Barta's bound for the XY model on a polyhedron of 6 triangles and 6 quadrilaterals

For 11 spins 1/2, H = Σ (−SᵢˣSⱼˣ − SᵢʸSⱼʸ) over 21 bonds: the path 1–2–…–11, 1–5, 1–10, 2–4, 2–9, 3–7, 3–9, 4–6, 5–11, 6–11, 8–10, 8–11. Bound the lowest energy E with total Sᶻ = 1/2, and the step from E to the lowest energy with Sᶻ = 3/2.

Bounds are rounded outwards (lower ones down, upper ones up) unless marked “about”, and the stars' minima are rounded down. Errors and the step's range come from the printed bounds.

Every exchange element is −1/2, though the graph has odd loops, so E ≥ min Hψ/ψ for any ψ > 0 on the 462 configurations with 5 spins down. If a counts antiparallel bonds, ψ = 1 has Hψ/ψ = −0.5a. As a is at most 18 and averages 21×2×5×6/(11×10) = 126/11, −9 ≤ E ≤ −5.727.

Take ψ = tᵃ with t = 1.13. Exchanging an antiparallel bond's spins adds −½t^(the change in a) to the diagonal energy. The worst configuration at each a:
a | configurations | down spins of the worst | Hψ/ψ
18 | 1 | {1,4,7,9,11} | −½(6t⁻³ + 12t⁻⁴) ≥ −5.760
16 | 6 | {2,3,5,6,8} | −½(1 + 2t⁻¹ + 4t⁻² + 2t⁻³ + 6t⁻⁴ + t⁻⁵) ≥ −5.756
15 | 24 | {1,4,6,8,9} | −½(4 + 2t⁻¹ + 6t⁻² + 3t⁻³) ≥ −6.274
14 | 24 | {2,5,6,8,9} | −½(2t² + 2 + 4t⁻¹ + 6t⁻²) ≥ −6.397
13 | 72 | {1,4,5,8,9} | −½(2t² + t + 4 + 2t⁻¹ + 4t⁻²) ≥ −6.294
12 | 119 | {4,5,6,8,9} | −½(t³ + 2t² + t + 6 + t⁻¹ + t⁻²) ≥ −6.398
11 | 96 | {1,2,4,5,8} | −½(t³ + 6t² + t⁻¹ + 3t⁻²) ≥ −6.170
10 | 39 | {1,2,3,5,7} | −½(t⁵ + t³ + 3t² + t + 3 + t⁻²) ≥ −6.015
9 | 42 | {2,3,4,7,8} | −½(t⁴ + 2t³ + 4t² + 1 + t⁻²) ≥ −5.704
8 | 21 | {2,3,4,5,9} | −½(t⁵ + 3t⁴ + t³ + t² + 1 + t⁻¹) ≥ −5.670
7 | 18 | {1…5} | −½(t⁵ + 3t⁴ + t³ + 2t²) ≥ −5.366
So E ≥ −6.398. Raising t worsens the row a = 12, and lowering it a = 14. Numerically, those values of a hold 28% and 9.8% of the true state's weight.

For comparison, a star of d bonds with Sᶻ = m has its lowest level at −Δ/4 − ½√((d+1)²/4 + (Δ² − 1)m²) if |m| ≤ (d − 1)/2, where Δ = 0 is the zz coupling. Its polarized states, at Δd/4, lie higher. H is half the sum of the stars of 3 and 4 bonds around every site, with the minima −4/4 and −½√(2.5² − 1×0.5²), so E ≥ ½(−2×1 − 9×1.225) = −6.5125.

The eigenvector certifies −6.01101 ≤ E ≤ −6.01100. Barta's and Rayleigh's bounds, each optimized, with parameters counted after symmetry and errors relative to that upper end:
  tᵃ (1 parameter): −6.397 (6.4%) and −5.991 (0.33%)
  a factor per bond and site (5 parameters): −6.364 (5.9%) and −5.994 (0.28%)
  + pairs at distance 2 (9 parameters): −6.095 (1.4%) and −6.0099 (0.018%)
  + all pairs (9 parameters): −6.095 (1.4%) and −6.0099 (0.018%)
Rayleigh's best t is about 1.145, and at its unrounded value Barta's bound is about −6.45.

With 4 spins down, such functions give [−5.654, −5.59167]. So by them alone the step lies between −5.654 + 6.0099 = 0.3559 and −5.59167 + 6.095 = 0.50333. That sector's eigenvector certifies [−5.59231, −5.59230], and the two eigenvectors narrow the difference to [0.41869, 0.41871].